Temple's bound with a proved gap for a 15-site piece of the square lattice in the Hubbard model

The sites, with one orbital each, lie on a square grid:

 1   2   3
 4   5   6   7   8
 9  10  11  12  13
        14  15

The 21 nearest-neighbour bonds are 1–2–3, 4–5–6–7–8, 9–10–11–12–13, 14–15, 1–4, 2–5, 3–6, 4–9, 5–10, 6–11, 7–12, 8–13, 11–14 and 12–15. The Hamiltonian is H = −Σ tᵢⱼhᵢⱼ + U Σ nᵢ↑nᵢ↓, where hᵢⱼ = Σσ (c†ᵢσ cⱼσ + h.c.) hops along a bond. The hopping tᵢⱼ is 0.5 on the diagonals 1–5, 2–4, 2–6, 3–5, 3–7, 4–10, 5–9, 5–11, 6–10, 6–12, 7–11, 7–13, 8–12, 10–14, 11–15, 12–14 and 13–15, and 1 on the other bonds, with U = 2.

With five electrons and total spin 1/2, this finite lattice model has 27,300 multiplets, with energies E₀ ≤ E₁ ≤ …. We bound E₀ from both sides, using only products of the Hamiltonian with vectors.

Bounds are rounded outwards: lower ones (including Temple's ρ) down, and upper ones (the mean energies) up. Differences and percentages come from the printed numbers.

Temple's inequality says that a state with mean energy m and variance σ² gives E₀ ≥ m − σ²/(ρ − m), provided that m < ρ ≤ E₁. It follows from ⟨(H − E₀)(H − ρ)⟩ ≥ 0. A Ritz value for E₁ is an upper bound, so it can't serve as ρ. But the repulsion is positive, so no level Eⱼ falls as U grows, and at U = 0 all are known. The one-electron levels are −4.3276, −3.0441, −1.8250, −1.3291, −0.9588, 0.1109, 0.4198, 0.5343, 1.0600, 1.2644, 1.3255, 1.5337, 1.5910, 1.7536 and 1.8914. Listing their occupations from the lowest up, the free doublets begin:

level | occupations | energy
E₀ | 221 | −16.5684
E₁ | 2201 | −16.0725
E₂ | 22001 | −15.7022
E₃ | 212 | −15.3493
E₄–E₅ | 2111 | −14.8534

The free E₁ gives ρ = −16.073, but at U = 2 the best trial state has m = −15.864804, which is above it. So start from E₃ ≥ −15.350 and raise U in steps, with the start and the steps planned from the numerical low spectrum up to the final U. Eⱼ ≥ x means that at most j levels lie below x, so finding i of them in a window under x leaves at most j − i below the window, there and at all larger U. Residuals verify each value to 10⁻⁴ (0.3 s in all, without the planning).

U | known | eigenvalues found below that | conclusion
0.9 | E₃ ≥ −15.350 | −15.3545 | E₂ ≥ −15.355
2 | E₂ ≥ −15.355 | −15.3587 | E₁ ≥ −15.359

So ρ = −15.359 is valid at U = 2, whereas such a chain from E₂ is estimated to end near −15.72. The trial states are Lanczos vectors grown from the free ground doublet, which has Σ⟨nᵢ↑nᵢ↓⟩ = 0.0099 + 0.0337 + 0.0119 + 0.0297 + 0.0628 + 0.0280 + 0.0382 + 0.0129 + 0.0105 + 0.0293 + 0.0409 + 0.0654 + 0.0167 + 0.0166 + 0.0173 = 0.4238, and so m ≈ −16.5684 + 2×0.4238. The tridiagonal matrix begins with −15.72, −6.06, −5.83, −0.58, −3.81 on its diagonal and 1.13, 2.55, 5.60, 5.80 beside it. Lehmann's bound is Temple's for the vector of the same Krylov space that makes it highest. Widths are shares of the 0.144 that m gains in all.

Lanczos steps | m ≥ E₀ | σ² | ρ − m | Temple | width | Lehmann | width
0 | −15.721 | 1.28 | 0.362 | −19.3 | 2485% | −19.3 | 2485%
1 | −15.852 | 0.0861 | 0.493 | −16.03 | 124% | −16.02 | 117%
2 | −15.861 | 0.0307 | 0.502 | −15.923 | 43% | −15.905 | 31%
3 | −15.8637 | 0.00723 | 0.5047 | −15.879 | 11% | −15.875 | 7.8%
4 | −15.8645 | 0.00173 | 0.5055 | −15.8680 | 2.4% | −15.8671 | 1.8%
6 | −15.86475 | 0.000174 | 0.50575 | −15.86510 | 0.24% | −15.86499 | 0.17%
8 | −15.864787 | 0.000053 | 0.505787 | −15.86490 | 0.078% | −15.864836 | 0.034%
10 | −15.8647986 | 0.000023 | 0.5057986 | −15.864845 | 0.032% | −15.864814 | 0.011%
12 | −15.864804 | 0.0000115 | 0.505804 | −15.864827 | 0.016% | −15.864810 | 0.0042%

Taking E₀ ≈ −15.864804, after one step the upper bound is off by 0.013 and Temple's by 0.17. The inequality allows the admixed states to sit at ρ, 0.506 above E₀, while their typical excitation energy σ²/(m − E₀) is 0.0861/0.013 ≈ 6.6. Temple's last bound is −15.864827, and Lehmann's best gives −15.864810 ≤ E₀ ≤ −15.864804. This doublet is nondegenerate, with the next at least 0.505804 higher.